What does it cost to align the spins of Xe¹¹⁺?

Xe¹¹⁺ (technetium-like xenon) has 43 electrons and a fixed nucleus, with H = Σᵢ(−½∇ᵢ² − 54/rᵢ) + W (continuum, nonrelativistic, atomic units), where W sums 1/rᵢⱼ over 903 pairs. Bound the lowest energy E(S) at total spin S = 1/2, 7/2, 13/2, 19/2, 27/2, 33/2, 41/2 and 43/2, and compare it with the ground state's, E₀.

Bounds, including those on the percentage cost of full polarization, are rounded outwards (lower ones down, upper ones up). Gaps and percentages come from the printed numbers.

The Hartree–Fock determinant [Kr] 4d⁷ ⁴F gives E₀ ≤ −7194. A multiplet of spin S or more has a component with 43/2 + S electrons up and 43/2 − S down, which fill levels separately. Without W, shell n holds n² of each at −1458/n²:

S | up, by shell | down, by shell | Σ 1/(2n²) | E(S) ≥
1/2 | 1 + 4 + 9 + 8 | 1 + 4 + 9 + 7 | 111/32 | −10115
7/2 | 1 + 4 + 9 + 11 | 1 + 4 + 9 + 4 | 111/32 | −10115
13/2 | 1 + 4 + 9 + 14 | 1 + 4 + 9 + 1 | 111/32 | −10115
19/2 | 1 + 4 + 9 + 16 + 1 | 1 + 4 + 7 | 767/225 | −9941
27/2 | 1 + 4 + 9 + 16 + 5 | 1 + 4 + 3 | 49/15 | −9526
33/2 | 1 + 4 + 9 + 16 + 8 | 1 + 4 | 79/25 | −9215
41/2 | 1 + 4 + 9 + 16 + 12 | 1 | 137/50 | −7990
43/2 | 1 + 4 + 9 + 16 + 13 | 0 | 113/50 | −6591

This already excludes S = 43/2 for the ground state. Smearing the 43 electrons to Gaussians of width s lowers their repulsion, and their difference from a screening charge (charges q shaped like exp(−r²/a²)) has a positive Coulomb energy. Dropping that square gives Onsager's inequality W ≥ Σᵢu(rᵢ) − D, with u(r) = maxₛ[Σq erf(r/√(a² + s²))/r − 1/(√(2π)s)] and D = ΣΣqq′/√(π(a² + a′²)). That leaves independent electrons, whose lowest levels we add up. In −½∇² − 54/r + u with no condition on the spin, (q, a) = (1.8, 0.028), (6, 0.081), (16.7, 0.22), (18.4, 0.63) gives D ≤ 2495.99 and, per electron, the lower bounds 1s² −1234.12, 2s² −196.77, 2p⁶ −186.72, 3s² −47.44, 3p⁶ −43.01, 3d¹⁰ −34.57, 4s² −14.82, 4p⁶ −13.15, 4d⁷ −10.17, so E₀ ≥ −4860.47 − 2495.99 ≥ −7357.

Refitting the screening for each S, and taking a determinant of that spin, brackets each excitation energy:

S | determinant | E(S) ≤ | E(S) ≥ | E(S) − E₀
1/2 | [Kr] 4d⁷ | −7194 | −7357 | 0 to 163
7/2 | [Kr] 4d⁵ 4f 5s | −7188 | −7350 | 0 to 169
13/2 | [Ar] 3d¹⁰ 4s² 4p³ 4d⁵ 4f⁵ | −7170 | −7330 | 0 to 187
19/2 | [Ar] 3d⁸ 4s 4p³ 4d⁵ 4f⁷ 5s | −7109 | −7263 | 0 to 248
27/2 | [Ne] 3s² 3p⁵ 3d⁵ 4s 4p³ 4d⁵ 4f⁷ 5s 5p³ 5d | −6975 | −7117 | 77 to 382
33/2 | [Ne] 3s 3p³ 3d⁵ 4s 4p³ 4d⁵ 4f⁷ 5s 5p³ 5d⁴ | −6840 | −6971 | 223 to 517
41/2 | 1s² 2s 2p³ 3s 3p³ 3d⁵ 4s 4p³ 4d⁵ 4f⁷ 5s 5p³ 5d⁵ 5f³ | −6017 | −6114 | 1080 to 1340
43/2 | 1s 2s 2p³ 3s 3p³ 3d⁵ 4s 4p³ 4d⁵ 4f⁷ 5s 5p³ 5d⁵ 5f⁴ | −4741 | −4818 | 2376 to 2616

Here are the certificates for four of these rows. For S = 19/2, (q, a) = (1.8, 0.028), (6.8, 0.085), (15.8, 0.24), (18.2, 0.66) and D ≤ 2369.52 (the unrounded sum of self-energies near 46.2, 217, 415, 200 and cross terms near 154, 133, 56.0, 476, 210, 462). For S = 27/2, (q, a) = (2.1, 0.03), (7.4, 0.092), (14.5, 0.27), (18.4, 0.75) and D ≤ 2158.09 (the unrounded sum of self-energies near 58.6, 237, 311, 180 and cross terms near 181, 126, 58.1, 424, 203, 378). For S = 41/2, (q, a) = (2.3, 0.033), (6.2, 0.12), (16.6, 0.36), (17.6, 0.95) and D ≤ 1682.84 (the unrounded sum of self-energies near 64.0, 128, 305, 130 and cross terms near 129, 119, 48.1, 306, 129, 325). For S = 43/2, (q, a) = (2, 0.047), (6.8, 0.14), (16.6, 0.38), (17.4, 0.97) and D ≤ 1585.33 (the unrounded sum of self-energies near 34.0, 132, 289, 125 and cross terms near 104, 97.8, 40.4, 315, 136, 313). Lower bounds on the filled levels:

subshell | S = 19/2 | S = 27/2 | S = 41/2 | S = 43/2
1s | 1↑ 1↓ −1240.31 | 1↑ 1↓ −1249.72 | 1↑ 1↓ −1291.28 | 1↑ −1312.32
2s | 1↑ 1↓ −201.90 | 1↑ 1↓ −210.57 | 1↑ −236.43 | 1↑ −243.23
2p | 3↑ 3↓ −192.05 | 3↑ 3↓ −200.95 | 3↑ −229.70 | 3↑ −238.04
3s | 1↑ 1↓ −50.34 | 1↑ 1↓ −55.86 | 1↑ −67.69 | 1↑ −69.83
3p | 3↑ 3↓ −46.04 | 3↑ 2↓ −51.76 | 3↑ −64.46 | 3↑ −66.91
3d | 5↑ 3↓ −37.96 | 5↑ −44.28 | 5↑ −58.59 | 5↑ −61.09
4s | 1↑ −15.97 | 1↑ −18.32 | 1↑ −22.85 | 1↑ −23.52
4p | 3↑ −14.29 | 3↑ −16.62 | 3↑ −21.28 | 3↑ −22.03
4d | 5↑ −11.27 | 5↑ −13.58 | 5↑ −18.40 | 5↑ −19.11
4f | 7↑ −7.56 | 7↑ −9.78 | 7↑ −14.40 | 7↑ −14.98
5s | 1↑ −7.11 | 1↑ −7.87 | 1↑ −9.29 | 1↑ −9.47
5p | empty | 3↑ −7.20 | 3↑ −8.59 | 3↑ −8.79
5d | empty | 1↑ −6.04 | 5↑ −7.33 | 5↑ −7.50
5f | empty | empty | 3↑ −5.70 | 4↑ −5.80

So E(19/2) ≥ −4892.54 − 2369.52 ≥ −7263, E(27/2) ≥ −4958.25 − 2158.09 ≥ −7117, E(41/2) ≥ −4430.41 − 1682.84 ≥ −6114 and E(43/2) ≥ −3232.24 − 1585.33 ≥ −4818. As −7117 > −7194, every ground state of Xe¹¹⁺ has S ≤ 25/2. S = 19/2 is not excluded: its determinant is 85 above the best one, but its gap is 154. Between neighbouring rows the bounds prove E(27/2) < E(33/2), E(33/2) < E(41/2) and E(41/2) < E(43/2).

Each gap, split by evaluating the steps in the determinant, against its exchange energy X (uncertified):

S | gap | smearing loss | dropped square | the rest | X | gap/X
1/2 | 163 | 71 | 90 | 2 | 173 | 0.94
7/2 | 162 | 70 | 90 | 2 | 172 | 0.94
13/2 | 160 | 69 | 88 | 3 | 173 | 0.92
19/2 | 154 | 66 | 85 | 3 | 171 | 0.90
27/2 | 142 | 61 | 79 | 2 | 165 | 0.86
33/2 | 131 | 55 | 74 | 2 | 164 | 0.80
41/2 | 97 | 40 | 55 | 2 | 150 | 0.65
43/2 | 77 | 28 | 47 | 2 | 137 | 0.56

From S = 1/2 to 43/2 the antiparallel pairs, which no Fermi hole keeps apart, go from 462 to 0, and the smearing loss from 41% to 20% of X. Full polarization costs between 33.0% and 35.6% of the total binding energy.